Is the CCSD density matrix that of any state? Hydroxydiacetylene (C₄H₂O) with C1–H1 at 1.5 Å, (8e, 8o)

The model geometry is planar Cs, with these bond lengths in Å: C1–C2 1.20; C2–C3 1.36; C3–C4 1.21; C4–O 1.29; C1–H1 1.05; O–H2 1.06. Angles: C2–C1–H1 180°, C1–C2–C3 180°, C2–C3–C4 180°, C3–C4–O 180°, H2–O–C4 110°. From there C1–H1 is set to 1.5 Å, the pieces moving rigidly. H is the Coulomb Hamiltonian of 8 electrons in the 8 natural orbitals of a ¹A′ CASSCF/6-31G solution, with 13 inner orbitals (11 a′, 2 a″) kept full. This finite model is defined by its integrals in double precision, and its lower bounds say nothing about the continuum.

Orbitals (Cs labels; main atomic weights):
1 (a′): σ(C1–C2); C2 2p 30%, C1 2s 29%, C2 2s 21%
2 (a″): π(C1–C2); C1 2p 50%, C2 2p 47%
3 (a′): in-plane π(C1–C2); C1 2p 49%, C2 2p 48%
4 (a′): σ(C1–H1); H1 1s 42%, C1 2p 34%
5 (a′): σ*(C1–H1); H1 1s 55%, C1 2s 26%
6 (a′): in-plane π*(C1–C2); C1 2p 51%, C2 2p 45%
7 (a″): π*(C1–C2); C1 2p 49%, C2 2p 46%
8 (a′): σ*(C1–C2); C2 2s 41%, C1 2p 27%, C1 2s 18%

The determinant Φ with occupations |22220000⟩ lies at −227.1601 hartree. E is H's lowest singlet eigenvalue, in millihartree (mEh) from there, and −E will be called the correlation energy. Which positivity conditions do the CCSD moments break, and does that take the CCSD energy below E?

Energy bounds are rounded outwards (lower ones down, upper ones up), and the Hartree–Fock, MP2, CCSD and CCSD(T) energies towards E. The bounds' gaps, and the percentages that follow, come from the printed numbers.

⟨H⟩ is linear in the one- and two-electron density matrices (the moments), so its minimum under conditions that every state obeys is a lower bound, here certified in interval arithmetic. The minimizing moments are called the optimum. With annihilators a, occupations n = a†a and their total N, ⟨B†B⟩ ≥ 0 for any linear combination B of monomials aa (D), a†a† (Q) or a†a (G). For aaa (T1) or a†aa (T2), the three-electron terms cancel in ⟨B†B + BB†⟩ ≥ 0. The moments are spin-invariant, and obey the sum rules ⟨X(N − 8)⟩ = ⟨XS_z⟩ = 0 for X = 1 or a†a.

Full CI (924 ¹A′ functions) gives a state Ψ with the leading weights |22220000⟩ 0.895, |22202000⟩ 0.026, |21120110⟩ 0.018, |22020200⟩ 0.015, |20220020⟩ 0.015, |11220011⟩ 0.0042. Ψ proves E ≤ −147.962 and is numerically exact, so a lower bound's gap to that is its own slack. MP2, CCSD (iterated from the CISD amplitudes) and CCSD(T) are floating-point values for the same H, on the restricted Hartree–Fock solution that Φ relaxes to. Its HOMO–LUMO gap is 0.64 hartree. In mEh from Φ, it lies at −0.218, MP2 at −127.906, CCSD at −146.075 and CCSD(T) at −146.676.

The CCSD moments are symmetrized matrix elements between its left (Λ) and right states. They obey the sum rules and give its energy, but since the two states differ, squares need not be positive. Like the optima, they are uncertified. In this selection, n with no arrow counts both spins, and S is an orbital's spin.
rounded mean of | Ψ | CCSD | DQG+T1+T2 | DQG
n₁ | 1.982 | 1.983 | 1.981 | 1.978
n₂ | 1.934 | 1.937 | 1.932 | 1.922
n₃ | 1.934 | 1.937 | 1.932 | 1.921
n₄ | 1.931 | 1.932 | 1.930 | 1.923
n₅ | 0.072 | 0.070 | 0.073 | 0.082
n₆ | 0.066 | 0.063 | 0.068 | 0.077
n₇ | 0.066 | 0.063 | 0.067 | 0.077
n₈ | 0.016 | 0.016 | 0.017 | 0.021
a†₅↑a†₅↓a₄↓a₄↑ | −0.165 | −0.164 | −0.165 | −0.172
a†₆↑a†₆↓a₃↓a₃↑ | −0.127 | −0.126 | −0.129 | −0.132
a†₇↑a†₇↓a₂↓a₂↑ | −0.127 | −0.125 | −0.128 | −0.130
S₂·S₇ | −0.013 | −0.013 | −0.013 | −0.014
S₂·S₃ | −0.008 | −0.008 | −0.009 | −0.012

An eigenvalue is the least value of a condition's mean square over B with coefficients of norm 1. For the CCSD moments:
condition | eigenvalue | its operator B
D | −0.00035 | 0.71 a₇↓a₇↑ − 0.69 a₆↓a₆↑ + …
Q | −0.00034 | 0.73 a†₃↑a†₃↓ − 0.67 a†₂↑a†₂↓ + …
G | −0.00028 | 0.46 a†₄↑a₅↑ − 0.46 a†₄↓a₅↓ + 0.37 a†₃↑a₆↑ − 0.37 a†₃↓a₆↓ + 0.34 a†₂↑a₇↑ + …
T1 | above −10⁻⁵ | –
T2 | −0.00013 | 0.48 n₆↑a₃↑ + 0.34 a†₇↑a₆↑a₂↑ + 0.29 a†₇↓a₆↓a₂↑ + 0.27 n₆↓a₃↑ + 0.22 n₇↑a₃↑ + …

CCSD violates D, for example on orbitals 2 [π(C1–C2)], 3 [in-plane π(C1–C2)], 6 [in-plane π*(C1–C2)] and 7 [π*(C1–C2)]. Take B₁ = a₃↓a₂↑, B₂ = a₃↑a₂↓ and B₃ = a₇↓a₆↑.
rounded mean of | Ψ | CCSD
B₁†B₁ = n₂↑n₃↓ | 0.94300 | 0.94410
B₂†B₂ = n₂↓n₃↑ | 0.94300 | 0.94410
B₃†B₃ = n₆↑n₇↓ | 0.00904 | 0.00735
B₁†B₂ = a†₂↑a†₃↓a₃↑a₂↓ | −0.00527 | −0.00554
B₁†B₃ = a†₂↑a†₃↓a₇↓a₆↑ | −0.03411 | −0.03502
B₂†B₃ = a†₂↓a†₃↑a₇↓a₆↑ | 0.07959 | 0.07712
For B = B₁ − 2B₂ + 23B₃, the last column gives ⟨B†B⟩ = 0.94410 + 4×0.94410 + 529×0.00735 + 4×0.00554 − 46×0.03502 − 92×0.07712 = −0.07515, against 0.62690 in Ψ.

CCSD violates Q, for example on orbitals 2 [π(C1–C2)], 3 [in-plane π(C1–C2)], 6 [in-plane π*(C1–C2)] and 7 [π*(C1–C2)]. Take B₁ = a†₆↑a†₇↓, B₂ = a†₆↓a†₇↑ and B₃ = a†₂↑a†₃↓.
rounded mean of | Ψ | CCSD
B₁†B₁ = (1−n₆↑)(1−n₇↓) = 1 − n₆↑ − n₇↓ + n₆↑n₇↓ | 0.94321 | 0.94439
B₂†B₂ = (1−n₆↓)(1−n₇↑) = 1 − n₆↓ − n₇↑ + n₆↓n₇↑ | 0.94321 | 0.94439
B₃†B₃ = (1−n₂↑)(1−n₃↓) = 1 − n₂↑ − n₃↓ + n₂↑n₃↓ | 0.00905 | 0.00735
B₁†B₂ = a₇↓a₆↑a†₆↓a†₇↑ = a†₆↓a†₇↑a₇↓a₆↑ | −0.00527 | −0.00554
B₁†B₃ = a₇↓a₆↑a†₂↑a†₃↓ = a†₂↑a†₃↓a₇↓a₆↑ | −0.03411 | −0.03502
B₂†B₃ = a₇↑a₆↓a†₂↑a†₃↓ = a†₂↑a†₃↓a₇↑a₆↓ | 0.07959 | 0.07712
For B = B₁ − 2B₂ + 23B₃, the last column gives ⟨B†B⟩ = 0.94439 + 4×0.94439 + 529×0.00735 + 4×0.00554 − 46×0.03502 − 92×0.07712 = −0.07370, against 0.63324 in Ψ.

CCSD violates G, for example on orbitals 2 [π(C1–C2)], 3 [in-plane π(C1–C2)], 6 [in-plane π*(C1–C2)] and 7 [π*(C1–C2)]. Take B₁ = a†₇↑a₃↓, B₂ = a†₆↑a₂↓ and B₃ = a†₃↑a₇↓.
rounded mean of | Ψ | CCSD
B₁†B₁ = n₃↓(1−n₇↑) = n₃↓ − n₃↓n₇↑ | 0.94218 | 0.94321
B₂†B₂ = n₂↓(1−n₆↑) = n₂↓ − n₂↓n₆↑ | 0.94211 | 0.94314
B₃†B₃ = (1−n₃↑)n₇↓ = n₇↓ − n₃↑n₇↓ | 0.00808 | 0.00628
B₁†B₂ = a†₃↓a₇↑a†₆↑a₂↓ = −a†₃↓a†₆↑a₇↑a₂↓ | 0.00206 | 0.00212
B₁†B₃ = a†₃↓a₇↑a†₃↑a₇↓ = −a†₃↑a†₃↓a₇↓a₇↑ | 0.01311 | 0.01311
B₂†B₃ = a†₂↓a₆↑a†₃↑a₇↓ = a†₂↓a†₃↑a₇↓a₆↑ | 0.07959 | 0.07712
For B = B₁ + 4B₂ − 47B₃, the last column gives ⟨B†B⟩ = 0.94321 + 16×0.94314 + 2209×0.00628 + 8×0.00212 − 94×0.01311 − 376×0.07712 = −0.30653, against 2.72296 in Ψ.

The lower bounds L are:
conditions | L | gap over −E | seconds
DQ | −880.109 | 495% | 0.3
DQG | −165.159 | 12% | 0.3
DQG+T1 | −154.250 | 4.2% | 0.9
DQG+T1+T2 | −149.016 | 0.71% | 5.8
Each comes with an identity ⟨H⟩ − L = a sum of squares, which holds for any moments that obey the sum rules. Split by condition, the certificates found give, in mEh:
certificate | moments | D | Q | G | T1 | T2 | rounding | ⟨H⟩ − L
DQ | Ψ | 370.193 | 361.952 | – | – | – | 0.002 | 732.147
DQ | CCSD | 370.496 | 363.537 | – | – | – | 0.001 | 734.034
DQG | Ψ | 1.536 | 2.448 | 13.212 | – | – | 0.001 | 17.197
DQG | CCSD | 1.523 | 2.387 | 15.174 | – | – | 0.000 | 19.084
DQG+T1 | Ψ | 0.186 | 0.103 | 2.833 | 3.164 | – | 0.002 | 6.288
DQG+T1 | CCSD | 0.039 | 0.053 | 5.179 | 2.903 | – | 0.001 | 8.175
DQG+T1+T2 | Ψ | 0.016 | 0.025 | 0.405 | 0.007 | 0.601 | 0.000 | 1.054
DQG+T1+T2 | CCSD | 0.019 | −0.001 | 1.867 | 0.009 | 1.046 | 0.001 | 2.941

CCSD is at least 1.887 mEh above E (about 1.3% of −E), although no state has its moments. CCSD(T) is at least 1.286 mEh above E (about 0.87% of −E). MP2 is at least 20.056 mEh above E (about 14% of −E).